An acceptor in a cubic valence band without spin–orbit coupling

The Luttinger parameters are γ₁ = 1, γ₂ = 0.05 and γ₃ = 0.3. With spin-1 matrices J, in effective atomic units, H = 0.6p² − 0.15Σ_a p_a²J_a² − 0.9Σ_(a<b) p_ap_b(J_aJ_b + J_bJ_a) − 1/r. Enclose E, the lowest level with F_z = L_z + J_z ≡ 0 mod 4 and even parity, in the 3D continuum.

Bounds, including intermediate ones, are rounded outwards (lower ones down, upper ones up), and each ε up to which W ≥ 0 is proved is rounded down; even an exact value may get a small safety margin. Gaps and percentages come from the printed numbers.

The bands' inverse masses are 0.9 and 1.2 along [001], and 0.4 and 2.2 along [111]. The kinetic energy is ½p·Gp for a 9×9 matrix G, whose symmetric choice has eigenvalues 0 (×3), 0.3 (×2), 1.8 (×3) and 3. The momenta commute, so 0.15iε_abc J_c can be added to G_ab for free, which makes them 0.15 (×5), 1.65 (×3) and 3.3.

The kinetic energy is at least 0.0745p², and the sector's lowest Coulomb level has n = 1, so E ≥ −1/(2·0.149·1²) ≥ −3.3558. From above, the trial function e^(−λr) with nℓ, m, spin = 1s, 0, 0 has ⟨H⟩ = 0.5λ² − λ, and λ = 1 gives E ≤ −0.5.

To prove E ≥ ε, show that H − ε has no negative eigenvalue. For a share t of the kinetic energy, write H − ε = [t(p² + λ²)/2 − 1/r] + W. The bracket is diagonal in the Sturmians, which are Coulomb functions with the common exponent λ and ⟨1/r⟩ = 1. Its entries are tλn − 1, with n = radial nodes + ℓ + 1, so only the first few are negative. W is a sum of squares ‖Xψ‖². Projecting each Xψ on a few Sturmians can only lower it, and leaves a finite matrix (Bazley–Fox).

Take t = 0.14, λ = 4.6 and ε = −1.4813, so that W = ½p·(G − 0.14)p + 0.0001. Drop the last term, which is positive. Let c₁ to c₁₀ be ψ's coefficients on (nℓ, m, spin) = (1s, 0, 0), (2s, 0, 0), (3s, 0, 0), (3d, 1, −1), (3d, 0, 0), (3d, −1, 1), (4s, 0, 0), (4d, 1, −1), (4d, 0, 0), (4d, −1, 1). The bracket is nonnegative on all others, and on these it gives
  −0.356c₁² + 0.288c₂² + 0.932c₃² + 0.932c₄² + 0.932c₅² + 0.932c₆² + 1.576c₇² + 1.576c₈² + 1.576c₉² + 1.576c₁₀².
Projected on n ≤ 3, the term in p·(G − t)p adds
  1.780(c₁ + (√2/3)c₂ − (√3/3)c₃ + (30√2/43)c₄ − (10√6/129)c₅ + (30√2/43)c₆ − (1/3)c₇ + (10√3/43)c₈ − (10/129)c₉ + (10√3/43)c₁₀)²
  + 1.978(c₂ − (√2/2)c₇ + (15√6/43)c₈ − (5√2/43)c₉ + (15√6/43)c₁₀)²
  + 0.7786(c₄ − 0.9531c₅ − 0.3648c₆ + (√6/6)c₈ − 0.3891c₉ − 0.1489c₁₀)²
  + 1.878(c₅ − 0.5393c₆ + (√6/6)c₉ − 0.2202c₁₀)²
  + 0.1288(c₆ + (√6/6)c₁₀)²
  + 0.6488(c₈ − 0.9531c₉ − 0.3648c₁₀)²
  + 1.565(c₉ − 0.5393c₁₀)²
  + 0.1073(c₁₀)².
The sum has the diagonal 1.42, 2.66, 1.53, 3.44, 3.58, 3.44, 2.76, 4.09, 4.23, 4.09. Eliminating c₁₀ down to c₁ gives the pivots 4.09, 3.94, 3.45, 2.00, 3.15, 3.02, 2.57, 1.08, 0.929, 0.022. With no negative pivots, E ≥ −1.4813.

Now every square is projected on n ≤ N + 1 and ℓ ≤ max ℓ + 1. The upper bound is Rayleigh–Ritz's on n ≤ N, with its own λ, and both are checked in interval arithmetic.
N | max ℓ | functions | λ | t | lower | upper | gap/binding | seconds, given λ
1 | 0 | 1 | 4.5 | 0.14 | −1.47 | −0.50 | 1.2 | 0.04
2 | 1 | 2 | 4 | 0.14 | −1.46 | −0.50 | 1.2 | 0.04
3 | 2 | 6 | 3.5 | 0.148 | −1.00 | −0.71 | 0.36 | 0.04
5 | 4 | 21 | 3.5 | 0.14 | −0.865 | −0.785 | 0.098 | 0.06
7 | 5 | 43 | 3.5 | 0.13 | −0.847 | −0.794 | 0.065 | 0.05
10 | 6 | 112 | 3.5 | 0.13 | −0.827 | −0.8110 | 0.020 | 0.1
14 | 7 | 192 | 3.5 | 0.13 | −0.8231 | −0.8122 | 0.013 | 0.2
20 | 8 | 468 | 5 | 0.065 | −0.8190 | −0.8162 | 0.0034 | 0.6
24 | 9 | 600 | 4 | 0.1 | −0.8188 | −0.8163 | 0.0031 | 1
The binding energy obeys 0.8163 ≤ −E ≤ 0.8188, and relative gaps use its lower end. The earlier lower bounds fall short of the best upper one by 311% (G's least eigenvalue) and 81% (the worked projection).

Keeping only the lowest angular momenta, at N = 14 and the same λ, with t searched afresh:
max ℓ | its weight in ψ at N = 24 (uncertified) | lower | upper
0 | 0.7878 | −1.55 | −0.49
2 | 0.1750 | −0.92 | −0.728
4 | 0.0314 | −0.836 | −0.796

At N = 14 and λ = 3.5, a small t leaves more Sturmians with tλn < 1, and a large t makes W ≥ 0 fail sooner:
t | 1/(tλ) | W ≥ 0 is proved up to ε = | lower
0.01 | 28.6 | −0.0613 | none found
0.03 | 9.52 | −0.1838 | −0.856
0.07 | 4.08 | −0.4288 | −0.8257
0.13 | 2.20 | −0.7963 | −0.8231

The best Ritz function's moments (uncertified), with the first trial's in brackets, are ⟨1/r⟩ ≈ 1.63 (1.00), ⟨r⟩ ≈ 1.00 (1.50), ⟨p²⟩ ≈ 4.23 (1.00) and ⟨J_z²⟩ ≈ 0.187 (0).

Other levels, bounded the same way:
sector | level | lower | upper | level − E ≥ | ≤
F_z ≡ 1 mod 4, even | 1 | −0.8191 | −0.8162 | −0.0028 | 0.0026
F_z ≡ 1 mod 4, odd | 1 | −0.29551 | −0.29462 | 0.52079 | 0.52418
F_z ≡ 0 mod 4, odd | 1 | −0.3258 | −0.3212 | 0.4905 | 0.4976

Varying a factor on γ₂ and γ₃:
factor | binding at least | at most
0.3 | 0.51708 | 0.51719
0.6 | 0.57388 | 0.57403
0.9 | 0.71584 | 0.71647
1 | 0.8163 | 0.8188